Lower bounds from spin-reflection positivity for a C₁₂H₁₀ hydrocarbon with two squares in the Hubbard model

The molecule is C₁₂H₁₀, with the SMILES C=CC1=C2C(=C(C=C)C2=C)C1=C. Its 12 carbons, numbered in that order, have one π orbital each, and the 13 bonds are 1–2–…–8, 9–10, 11–12, 3–11, 4–9, 5–11 and 6–9. The Hamiltonian is H = −t Σ hᵢⱼ + U Σ nᵢ↑nᵢ↓, where hᵢⱼ = Σσ (c†ᵢσ cⱼσ + h.c.) hops along a bond. Here t = 1 and U = 2, so energies are in units of t.

E(M) is the lowest energy of this finite lattice model with 12 π electrons and Sᶻ = M, that is, with total spin at least M. We certify these energies and the spin gap.

Bounds are rounded outwards (lower ones down, upper ones up), unless marked ≈. Differences and percentages come from the printed numbers, and errors marked < are rounded up.

Atoms 1, 3, 5, 7, 9 and 12 form one sublattice, against six in the other, and we start from half the difference, M = 0. Exchange particles and holes for the down spins, with a sign on one sublattice. A state becomes a 924×924 matrix W, indexed by the occupations a of six up electrons and b of six down holes. H acts as L(W) = TW + WT + D∘W, where T is the spinless hopping, ∘ multiplies entries, and D(a, b) = 12 − 2a·b. The cross term is minus a Gram matrix.

Replacing a Hermitian W by |W| can't raise that term and changes no other, so some lowest state has W₀ ⪰ 0 (Lieb). If W ≻ 0 and L(W) ⪰ eW, then E(0) tr(W₀W) = tr(W₀L(W)) ≥ e tr(W₀W). This matrix form of Barta's bound needs only 924×924 factorizations for 853,776 amplitudes. The Hückel levels are ±2.635, ±1.735, ±1.179, ±1.146, ±0.475 and ±0.341. W = 1 has L(W) = 2T, so the lowest six give e ≈ 2×(−7.511) = −15.022. The best determinant found gives −9.19146 and a converged Lanczos vector −10.06617. Errors below are measured from the latter, as shares of the correlation energy between the two, 0.87471.

The matrix exp(−βT) is a projected spin-density-wave state, and multiplying its entries by exp(−gD), a Gutzwiller factor, keeps it positive. With tr W² = 1 and δ = 10⁻⁷ added to the diagonal, the largest e and the Rayleigh quotient bracket E(0) (a dash is below −100):

β | g = 0 | g = 0.05 | g = 0.1 | g = 0.2 | g = 0.3
0.3 | [−12.1, −6.3] | [−12.3, −5.9] | [−12.5, −5.6] | [−12.8, −4.8] | [−13.1, −4.1]
0.5 | [−11.1, −8.1] | [−11.3, −7.9] | [−11.5, −7.6] | [−11.9, −6.8] | [−12.3, −6.0]
0.7 | [−29, −8.9] | [−11.5, −8.8] | [−10.88, −8.7] | [−11.3, −8.1] | [−11.8, −7.3]
1.5 | [–, −9.37] | [−43, −9.63] | [−19.5, −9.78] | [−10.77, −9.75] | [−10.86, −9.33]
3 | [–, −9.16] | [−63, −9.53] | [−32, −9.78] | [−24, −9.96] | [−19.3, −9.73]
10 | [–, −9.0] | [–, −9.40] | [–, −9.68] | [−100, −9.89] | [−74, −9.70]

The best lower bound here, at β = 1.5 and g = 0.2, errs by 80%, and the best upper bound, at β = 3 and g = 0.2, by 12%. The latter state's own lower bound is worse than that of W = 1. Lanczos vectors grown from W = 1 needn't be positive, so δ is tuned for their lower bounds.

steps | least eigenvalue of W | δ | E(0) ≥ | error | E(0) ≤ | error
4 | −0.03 | 0.1 | −12.46 | 274% | −7.974 | 239%
8 | −0.01 | 0.1 | −10.83 | 87% | −9.718 | 40%
12 | −0.008 | 0.1 | −12.19 | 243% | −10.032 | 3.9%
16 | −7×10⁻⁴ | 0.01 | −11.28 | 139% | −10.0647 | 0.17%
24 | −2×10⁻⁵ | 3×10⁻⁴ | −10.25 | 21% | −10.06617 | <0.002%
32 | 3×10⁻⁷ | 10⁻⁵ | −10.0716 | 0.62% | −10.06617 | <0.002%

After 80 Lanczos steps, W's eigenvalues begin 0.859, 0.279, 0.211, 0.187 and 0.166. With δ = 10⁻⁹ it proves −10.06619 ≤ E(0) ≤ −10.06617, in 11 s. Other sectors go the same way.

M | size of W | free electrons | E(M) ≥ | E(M) ≤ | E(M) − E(M − 1)
0 | 924 | −15.022 | −10.0662 | −10.0661 | –
1 | 792 | −14.340 | −9.6317 | −9.6316 | [0.4344, 0.4346]
2 | 495 | −13.390 | −9.0485 | −9.0484 | [0.5831, 0.5833]
3 | 220 | −11.098 | −7.5473 | −7.5472 | [1.5011, 1.5013]
4 | 66 | −8.740 | −5.9988 | −5.9987 | [1.5484, 1.5486]
5 | 12 | −5.270 | −3.6953 | −3.6952 | [2.3034, 2.3036]
6 | 1 | 0.000 | 0.0000 | 0.0000 | [3.6952, 3.6953]

So the ground state is a singlet, and the lowest state of higher spin is 0.4344 to 0.4346 above it, against 0.682 for free electrons.